Ground-state bootstrap of a double well coupled to two harmonic modes

On the whole of ℝ³, with ħ = 1, H = ½(p_x² + p_y² + p_z²) + V and
  V = (x² − 1)² + 3(y − x)² + 0.5(z − x)².
Bound the ground energy E₀ on both sides.

Bounds, including derived ones, are rounded outwards (lower ones down, upper ones up). Widths and growth factors come from the printed numbers, and keep two significant digits.

Expanded, V = x⁴ + 1.5x² − 6xy − xz + 3y² + 0.5z² + 1. The ground state is invariant under (x, y, z) → (−x, −y, −z). The partial derivatives of V are
  V_x = 4x³ + 3x − 6y − z
  V_y = −6x + 6y
  V_z = −x + z
Stationarity, ⟨[H, O]⟩ = 0, gives
  O = xp_x: ⟨p_x²⟩ = 4⟨x⁴⟩ + 3⟨x²⟩ − 6⟨xy⟩ − ⟨xz⟩
  O = yp_y: ⟨p_y²⟩ = −6⟨xy⟩ + 6⟨y²⟩
  O = zp_z: ⟨p_z²⟩ = −⟨xz⟩ + ⟨z²⟩
  O = xp_y − yp_x: −4⟨x³y⟩ − 6⟨x²⟩ + 3⟨xy⟩ + 6⟨y²⟩ + ⟨yz⟩ = 0
  O = xp_z − zp_x: −4⟨x³z⟩ − ⟨x²⟩ − 2⟨xz⟩ + 6⟨yz⟩ + ⟨z²⟩ = 0
So E₀ = ⟨ε⟩, with ε = 3x⁴ + 3x² − 12xy − 2xz + 6y² + z² + 1.

Every state has ⟨O†O⟩ ≥ 0, and the ground state also has ⟨O†[H, O]⟩ ≥ 0, as O cannot lower its energy. For O = ∂_x + W, with a polynomial W, these are ⟨P⟩ ≥ 0 and ⟨N⟩ ≥ 0, where
  P = xV_x + W² − W_x, N = ½V_xx − 2WV_x + 0.5|∇W|², and likewise in the other variables.

From below:
  O = ∂_x + 2.1x − 1.5y − 0.4z: P₁ = 4x⁴ + 7.41x² − 12.3xy − 2.68xz + 2.25y² + 1.2yz + 0.16z² − 2.1
  O = ∂_y − 1.5x + 1.9y − 0.2z: P₂ = 2.25x² − 11.7xy + 0.6xz + 9.61y² − 0.76yz + 0.04z² − 1.9
  O = ∂_z − 0.4x − 0.2y + 0.8z: P₃ = 0.16x² + 0.16xy − 1.64xz + 0.04y² − 0.32yz + 1.64z² − 0.8
  ε − 0.5P₁ − 0.5P₂ − 0.5P₃ = x⁴ − 1.91x² − 0.08xy − 0.14xz + 0.05y² − 0.06yz + 0.08z² + 3.4
This equals 2.29 + Σ vᵀGv, where the positive pivots of G's Gaussian elimination show that it is a sum of squares:
  v = (x², 1), G = [1, −1.045; −1.045, 1.11], pivots ≈ 1.0, 0.018
  v = (z, y, x), G = [0.08, −0.03, −0.07; −0.03, 0.05, −0.04; −0.07, −0.04, 0.18], pivots ≈ 0.080, 0.039, 0.0055
Hence E₀ ≥ 2.29.

Give weight 1 to x and weight 2 to y, z and each momentum. Both conditions, for all O up to a total weight, and stationarity, for products of two such O, form a semidefinite program in the moments. Its least and greatest ⟨H⟩ bound E₀, and its duals are checked exactly. The width between the bounds is relative to the zero-point energy, E₀ − min V ≈ 3.09.

constraints | free moments | lower | upper | width | seconds
⟨V⟩ with position moments only | 7 | 0 | none | — | 0.02
weight 2, without ⟨O†[H, O]⟩ ≥ 0 | 6 | 2.41 | none | — | 0.02
weight 2 (8 operators) | 6 | 2.41 | 3.24 | 0.27 | 0.04
weight 3 (14 operators) | 15 | 3.023 | 3.24 | 0.070 | 0.06
weight 4 (35 operators) | 31 | 3.09026 | 3.0954 | 0.0017 | 0.3
weight 5 (56 operators) | 69 | 3.090702 | 3.090751 | 1.6×10⁻⁵ | 1
weight 6 (112 operators) | 107 | 3.09071680 | 3.09071682 | 6.5×10⁻⁹ | 13

Trial states give E₀ ≤ 3.54 (Hartree product) and E₀ ≤ 3.09071707 (24 oscillator states a variable). The bootstrap's upper bound passes the first at weight 2.

With constraints left out at weight 4, each bound's distance from the opposite end of the best interval, [3.09071680, 3.09071682], grows by the factor in brackets:

restriction | lower | upper
no product of two momenta | 3.0833 (×16) | 3.168 (×17)
no O above weight 2 mixes variables | 3.067 (×52) | 3.184 (×20)
⟨O†[H, O]⟩ ≥ 0 only to weight 3, stationarity kept | 3.023 (×150) | 3.24 (×32)
no O of weight 4 acts on x | 3.035 (×120) | 3.24 (×32)
no O of weight 4 acts on y | 3.0811 (×21) | 3.139 (×10)

The same constraints bound other means. The further columns are uncertified.

mean of | certified at weight 4 | a loose optimum at weight 2, without ⟨O†[H, O]⟩ ≥ 0 | Hartree product state
x² | [0.5483, 0.5551] | 1.03 | 0.71
y² | [0.6015, 0.6095] | 1.06 | 0.76
z² | [0.803, 0.814] | 1.23 | 1.06
xy | [0.4341, 0.4417] | 0.90 | 0.56
yz | [0.3388, 0.3481] | 0.78 | 0.56
xz | [0.3547, 0.3637] | 0.80 | 0.56
x⁴ | [0.651, 0.663] | 1.05 | 0.86
p_x² | [1.289, 1.301] | 1.08 | 1.66

The covariance of x and y is in [0.4341, 0.4417], so they are correlated. O = x + 0.8y + 0.89z − 0.13x³ has zero mean, ⟨O[H, O]⟩ ≤ 1.0518 and ⟨O²⟩ ≥ 3.0337, so E₁ − E₀ ≤ 0.347 (diagonalization gives 0.324). The variance of z is at least 0.803, so the dipole sum rule makes its polarizability at least 4 × 0.803² ≥ 2.579.